Jaynes–Cummings–Hubbard model on the dimerized chain at filling 2

Each site of the infinite dimerized chain (odd and even bonds alternate) holds any number of photons a, and one two-level atom with lowering operator σ, so that n = a†a + σ†σ counts excitations. A site has 1 odd bond and 1 even bond.
H = −Σ_odd K_ij − ¼ Σ_even K_ij + Σ u_i, with K_ij = a_i†a_j + h.c. and u = −20σ†σ − 20(a†σ + σ†a).
Bound e, the lowest energy per site at mean density ⟨n⟩ = 2.

Bounds and percentage ranges are rounded outwards (lower ends down, upper ends up), and the tail's coefficients down. Gaps and other percentages come from the printed numbers.

Anderson's bound writes H as a sum of overlapping cluster Hamiltonians h, each at least its lowest level. A chemical potential handles the density: replacing u by v = u + 8n shifts e by 16. Each h conserves N = Σ n, so small N can be diagonalized (levels at or near the minimum are rounded down, to certified floors). For the tail of large N, h is bounded by a sum of one-site floors, since ±K_ij ≤ n_i + n_j, and a tangent to the lower polariton, −10 − √(100 + 400n), gives u ≥ −2205/68 − (80/17)n.
An odd bond has h = −K₁₂ + 0.8(v₁ + v₂). For N = 0…7 the lowest levels are 0, −19.771, −39.013, −39.984, −40.2919, −40.009, −39.283, −38.208. For whole n the floor is (139/85)n − 441/17 ≥ 1.6n − 441/17 on each end, so h ≥ 1.6N − 882/17, which is at least −39.0824 from N = 8 on.
An even bond has 1/4 times the h of an odd bond.
So e ≥ −16 + 1/2 × (−40.2919) + 1/2 × (−10.073) ≥ −41.183.

For the star of bonds around a site, let h be 0.55u + 4.39n at the centre, plus 0.34u + 2.81n − 0.5K for its odd neighbour, plus 0.11u + 0.94n − 0.125K for its even neighbour. For N = 0…8 the lowest levels are 0, −13.415, −21.618, −24.24, −24.694, −24.8387, −24.828, −24.702, −24.487, and none is below −24.205 from there to N = 26. For whole n the floor is 1.1767n − 17.835 ≥ 0.29n − 17.835 on the centre, 0.71n − 11.025 ≥ 0.29n − 11.025 on one tip and 0.29735n − 3.567 ≥ 0.29n − 3.567 on one tip, so h ≥ 0.29N − 32.427, which is at least −24.597 from N = 27 on. The stars add up to H with u replaced by u + 8.14n, so e ≥ −16.28 − 24.8387 ≥ −41.119.

Trial states bound e from above. The best Gutzwiller product of one-site states that was found has probabilities P(0), P(1), … ≈ <0.001, 0.266, 0.504, 0.196, 0.031, 0.003, <0.001, … with |⟨a⟩| = 1.06 and |⟨σ⟩| = 0.35. From its unrounded amplitudes, on-site energy −39.53783 and hopping −1.40115 give e ≤ −40.938. Products of clusters of 2 sites, holding all the odd bonds, give −41.016. Matrix-product states of bond dimension 2, 4, 8 and 12 give −41.021, −41.037, −41.038 and −41.038.

In the table, a cluster's bonds first have equal weights within a class, each with its share of its ends. Then each u, n and bond gets its own weight. The chemical potential is optimized for every entry. Sectors up to the listed N are certified one by one, on symmetric states, which hold the lowest level by Perron–Frobenius. An asterisk means that the tail's floor is reached, so a higher N could do better. Gaps from the reweighted bounds to −41.038 are relative to T = 1.43, the size of the hopping energy in the matrix-product state.
clusters | sites | N ≤ | states in the largest sector | e ≥ (equal) | e ≥ (reweighted) | gap | seconds
bonds | 2, 2 | 18 | 37 | −41.183 | −41.183 | 10% | 0.1
stars | 3 | 26 | 2706 | −41.872* | −41.106* | 4.8% | 3
4 consecutive sites | 4, 4 | 25 | 20900 | −42.255* | −41.078* | 2.8% | 16

For the 4 consecutive sites, leaving the weights of n, of u or of the bonds unoptimized gives −41.144, −41.118 or −41.088. With all weights free, also making equivalent sites agree on every P(n) up to n = 5 gives −41.077. Thus −41.077 ≤ e ≤ −41.038, and the Gutzwiller bound is too high by 6.9% to 9.8% of T.

With the hopping scaled by s, using reweighted stars:
s | e ≥ | Gutzwiller e ≤
1/4 | −40.122 (limited by the tail) | −40.024
1/2 | −40.403 (limited by the tail) | −40.274
3/4 | −40.741 (limited by the tail) | −40.595
5/4 | −41.469 (limited by the tail) | −41.293
3/2 | −41.845 (limited by the tail) | −41.655
2 | −42.607 (limited by the tail) | −42.392
As e is concave in s, the true hopping energy at s = 1 is at least (−42.607 + 41.038)/1 = −1.569 and at most (−41.038 + 40.403)/0.5 = −1.27.